First stop band of a dielectric stack of four layers

An infinite stack of period 1 has thicknesses d = 0.1, 0.2, 0.4 and 0.3 and permittivities ε = 4, 6, 12 and 9. Let ν be the period over the vacuum wavelength, and λ = (2πν)². At normal incidence −(p u′)′ = λ w u, with p = 1 and w = ε. Bound the edges ν₁ and ν₂ of the first gap.

Bounds are rounded outwards (lower ones down, upper ones up). Percentages come from the printed numbers, and those after “at least” are rounded down.

The edges are the two lowest antiperiodic eigenvalues λⱼ = 1/xⱼ, and by Hadamard's theorem the period's transfer matrix has (2 + tr T)/4 = Π(1 − λxⱼ). A layer with r = d/p, m = wd and φ² = λrm multiplies (u, pu′) by [[cos φ, r sin φ/φ], [−λm sin φ/φ, cos φ]]. The running product T is a power series with exact rational coefficients, shown here cut short and rounded:

through layer | r | m | T₁₁ | T₁₂ | T₂₁ | T₂₂
1 | 0.1 | 0.4 | 1 − 0.02λ + 6.6667×10⁻⁵λ² | 0.1 − 0.00066667λ | −0.4λ + 0.0026667λ² | 1 − 0.02λ + 6.6667×10⁻⁵λ²
2 | 0.2 | 1.2 | 1 − 0.22λ + 0.0086λ² | 0.3 − 0.024667λ | −1.6λ + 0.12267λ² | 1 − 0.26λ + 0.010467λ²
3 | 0.4 | 4.8 | 1 − 1.82λ + 0.62727λ² | 0.7 − 0.54467λ | −6.4λ + 4.2507λ² | 1 − 2.66λ + 0.99287λ²
4 | 0.3 | 2.7 | 1 − 4.145λ + 2.9261λ² | 1 − 1.6667λ | −9.1λ + 12.121λ² | 1 − 4.955λ + 3.8233λ²

The full, unrounded product has
(2 + tr T)/4 ≈ 1 − 2.275 λ + 1.687340 λ² − 0.4993255 λ³ + 0.07908865 λ⁴ − 0.007791108 λ⁵ + …

The xⱼ are the Green's operator's eigenvalues, all positive, and Newton's identities give its traces sₙ = Σ xⱼⁿ:
s₁ = Σr Σm/4 = 1×9.1/4 = 2.275
s₂ ≈ 2.275 s₁ − 1.687340 × 2 ≈ 1.800945
s₃ ≈ 2.275 s₂ − 1.687340 s₁ + 0.4993255 × 3 ≈ 1.756428
s₄ ≈ 2.275 s₃ − 1.687340 s₂ + 0.4993255 s₁ − 0.07908865 × 4 ≈ 1.776678
s₅ ≈ 2.275 s₄ − 1.687340 s₃ + 0.4993255 s₂ − 0.07908865 s₁ + 0.007791108 × 5 ≈ 1.836538

Since x₁ ≤ s₁, ν₁ ≥ 0.105 (Lyapunov, Krein). The ratio sₙ/sₙ₋₁ bounds x₁ from below, being a weighted mean of the xⱼ. Likewise the roots of (s₃ − xs₂)(s₅ − xs₄) = (s₄ − xs₃)² are Ritz values, and bound x₁ and x₂ from below. From these s₂ to s₅, x² − 1.63001x + 0.603192 ≈ 0, so x₁ ≥ 1.0620 and x₂ ≥ 0.567. Each leaves less of s₅ for the other: x₁⁵ + x₂⁵ ≤ s₅, with x₂ ≤ x₁, gives x₁ ≤ 1.1220 and x₂ ≤ 0.866. The exact traces confirm all four. Without rounding, in terms of ν = 1/(2π√x), and ending at other traces, against a true gap of about 0.030853 (uncertified, from the roots of 2 + tr T):

last trace | ν₁ | ν₂ | share of the gap proved
1 | ≥ 0.105 | ≥ 0.149 | none
2 | [0.137, 0.179] | ≥ 0.163 | none
3 | [0.144, 0.162] | ≥ 0.164 | 6.48%
4 | [0.1481, 0.1578] | [0.166, 0.412] | 26.6%
5 | [0.1502, 0.1545] | [0.171, 0.212] | 53.5%
6 | [0.15170, 0.15236] | [0.1792, 0.1863] | 87.0%
7 | [0.151948, 0.152013] | [0.1822, 0.1833] | 97.8%
8 | [0.1519726, 0.1519786] | [0.18274, 0.18289] | 99.7%
9 | [0.1519749, 0.1519755] | [0.182817, 0.182837] | 99.96%

Nine traces take 28 ms and forbid 0.1519755 < ν < 0.182817, a band 18% as wide as its central frequency. By their upper bounds, the two edges supply at least 48% and 33% of s₁, and 75% and 24% of s₃. The travel time is Σ√(rm) ≈ 0.200 + 0.490 + 1.39 + 0.900, so Bragg's condition gives ν ≈ 0.168, inside the gap.